Exactly solvable pieces for the mixed-spin (1, 1/2) Heisenberg model on a bond-depleted triangular lattice, J = (1, 3/4)

Spins 1 (A sites) and 1/2 (B sites) sit on an infinite triangular lattice with 1/2 of its bonds removed. Its 2D cell has four sites (A1, A2, B1, B2), and B2(0,1) is B2 shifted by (0,1) cells. Each cell's six bonds form two symmetry classes:
class 1, J₁ = 1: A1–B1, A1–B2, A2–B1, A2–B2(0,1) (making chains)
class 2, J₂ = 3/4: A1–A2(−1,0), A1–A2(−1,−1) (making chains)
H = Σ J Sᵢ·Sⱼ counts each bond once, with ħ = 1. Bound the ground-state energy per site, e.

Decimal bounds are rounded outwards (lower ones down, upper ones up). Gaps and percentages come from the printed numbers.

Let cₖ be the mean of ⟨S·S⟩ over class k. The classes have 1 and 1/2 bonds per site, so e = c₁ + (3/8)c₂. An operator inequality on a small piece, averaged over its symmetry copies, constrains c₁ and c₂ in any state. Minimizing e under such constraints gives a lower bound. A piece's sites are numbered as listed, and a sum of spins shares its letter with its quantum number.

Single bonds allow −1 ≤ c₁ ≤ 1/2 for spins 1/2 and 1 and −2 ≤ c₂ ≤ 1 for spins 1 and 1, so e ≥ −7/4, with the optimum c = (−1, −2).

Stars.
(a) On the two-arm star {B1, A1, A2}, K = S₂+S₃ and T = S₁+K give S₁·K = (1/2)T(T+1) − (1/2)K(K+1) − 3/8, with minimum −3/2 at (K, T) = (2, 3/2) (next −1 at (1, 1/2), then 0 at (0, 1/2)). Its two bonds of class 1 give 2c₁ ≥ −3/2, which the last optimum's −2 violates.
(b) On the four-arm star {A1, B1, B2, A2(−1,0), A2(−1,−1)}, K = S₂+S₃+S₄+S₅ and T = S₁+K give S₁·K = (1/2)T(T+1) − (1/2)K(K+1) − 1, with minimum −4 at (K, T) = (3, 2) (next −3 at (2, 1), then −2 at (1, 0)). Its bonds 1–2, 1–3 (class 1) and 1–4, 1–5 (class 2) give 2c₁ + 2c₂ ≥ −4, which the last optimum's −6 violates.
By (a) and (b), e = (5/16)(2c₁) + (3/16)(2c₁ + 2c₂) ≥ −15/32 − 3/4 = −39/32, now at c = (−3/4, −5/4).

Trial states give upper bounds.
Put B1 and B2 down and A1 and A2 up, reversing with each step along the first axis. Then 4 of 4 and 2 of 2 bonds are antiparallel, so c = (−1/2, −1) and e ≤ −7/8 = −0.875.
On each antiparallel bond, with i up and j down, now apply exp(−2iθ SˣᵢSʸⱼ), and write s = sin θ, u = cos θ. These gates commute, and a partner of spin S shortens a site's mean spin by u^(2S). Summing 2S over a site's partners gives m = 6 (A1, A2) and 4 (B1, B2). With g = uᵐ⁻¹, a gated bond's ⟨S·S⟩ is multiplied by gᵢgⱼ + s(gᵢ + gⱼ):
  c₁ = −(1/2)u⁸ − (1/2)su³ − (1/2)su⁵
  c₂ = −u¹⁰ − 2su⁵
At s = 0.2, c ≈ (−0.6090, −1.1766) and e ≤ −1.0502.

Each row keeps the pieces above it, except in the last column. Gaps run from the exact fractions above to the −1.0502 of the gated state, relative to its magnitude.
pieces added | inequalities kept for these pieces (the strongest for each left side) | e ≥ | gap | e ≥ from these and single bonds
single bonds | 4 | −1.7500 | 67% | −1.7500
stars | 5 | −1.2188 | 16% | −1.2188
Of the inequalities kept in all rows together, three aren't printed above, as no bound in the table needs them.

So −1.2188 ≤ e ≤ −1.0502. The gated state leaves slack 0.2820 in (a) and 0.4288 in (b). Multiplied by 5/16 and 3/16, that is 52% and 48% of the gap of 0.1686. With e ≤ −1.0502, the inequalities above force −0.750 ≤ c₁ ≤ −0.480; −1.520 ≤ c₂ ≤ −0.800.